Temple and Schur bounds for Mn₅ as a centred tetrahedron

Sites 1, 2, 3, 4 are Mn³⁺ (s = 2); site 5 is Mn⁴⁺ (s = 3/2). H = Σ J Sᵢ·Sⱼ over 10 bonds (model values, cm⁻¹):
J = 24 on 1–4
J = 20 on 1–3, 2–3, 2–4, 2–5, 3–4, 3–5, 4–5
J = 15 on 1–2, 1–5
Bound E(S), the lowest energy of total spin S, and find the ground state's spin.

Bounds are rounded outwards (lower ones down, upper ones up), and the squared elements w and the terms of Schur's sum are rounded up. Errors and differences come from the printed numbers.

With S(…) summing spins, H is H₀ = 20 S₂·S₅ + 15 S₁·S(2,5) + 20 S(1,2,5)·S₄ + 20 S(1,2,4,5)·S₃ plus V = 4 S₁·S₄. If S(2,5), S(1,2,5) and S(1,2,4,5) have spins a, b and c, H₀ has Kambe's levels ε = 2.5 a(a+1) − 2.5 b(b+1) + 10 S(S+1) − 262.5. Also 4 S₁·S₄ ≥ −4×2×(2 + 1) = −24.

By Weyl, a sector's nth level is at least its nth ε − 24; ρ is this bound for n = 2. Its first Kambe state has ⟨H⟩ = η ≥ E, where each bond of V adds J × projection factors × the dot product of the groups it joins. V's squared elements w to other states follow from 6j symbols, and only nonzero ones are listed. Temple gives E ≥ η − Σw/(ρ − η) if η < ρ. The Schur complement gives E ≥ L if L < ρ and Σ w/(ε − 24 − L) ≤ η − L.

S = 1/2, 28 multiplets: (a, b, c) = (5/2, 9/2, 5/2) at ε = −295, (3/2, 7/2, 3/2) at −285, (3/2, 7/2, 5/2) at −285, (7/2, 9/2, 5/2) at −277.5, …
  η = −295 + 4×(4/9)×(−11) = −2831/9, between −314.55556 and −314.55555, and ρ = −309.
  To (5/2, 7/2, 5/2) at −272.5: w = 4²×125/81 < 24.692
  Temple: E ≥ −314.55556 − 24.692/5.55555 ≥ −319.001.
  Schur: L = −315.833 works, as 24.692/19.333 ≤ 1.2772 ≤ 1.27744.

S = 3/2, 50 multiplets: (a, b, c) = (7/2, 11/2, 7/2) at ε = −275, (5/2, 9/2, 5/2) at −265, (5/2, 9/2, 7/2) at −265, (3/2, 7/2, 3/2) at −255, …
  η = −275 + 4×(4/11)×(−13) = −3233/11, between −293.9091 and −293.909, and ρ = −289.
  To (7/2, 9/2, 7/2) at −247.5: w = 4²×1176/605 < 31.11
  Temple: E ≥ −293.9091 − 31.11/4.909 ≥ −300.247, worse than Weyl's −299.
  Schur: L = −295.221 works, as 31.11/23.721 ≤ 1.3115 ≤ 1.3119.

Diagonalization certifies −315.36066 ≤ E(1/2) ≤ −315.36065. Errors from that upper end, relative to η − E ≈ −314.55555 + 315.36065 = 0.8051, with Schur and Ritz keeping the lowest Kambe states exactly:
  Weyl: ≥ −319 (452%)
  Temple: ≥ −319.001 (452%)
  1 to 6 states: ≥ −315.833 (59%), ≤ −314.55555 (100%)
  10 states: ≥ −315.380 (2.4%), ≤ −315.324 (4.6%)
  18 states: ≥ −315.36126 (0.076%), ≤ −315.3593 (0.17%)
Second-order perturbation theory, −314.55555 − 24.692/22.5 ≈ −315.653, is too low by 36% of η − E.

For other spins Weyl gives E(5/2) ≥ −249 from (7/2, 11/2, 7/2), E(7/2) ≥ −179 from (7/2, 11/2, 7/2), E(9/2) ≥ −89 from (7/2, 11/2, 7/2), and no less for the rest. So S = 1/2 is lowest, by between −295.221 + 315.36065 = 20.13965 and −293.909 + 315.36066 = 21.45166 cm⁻¹.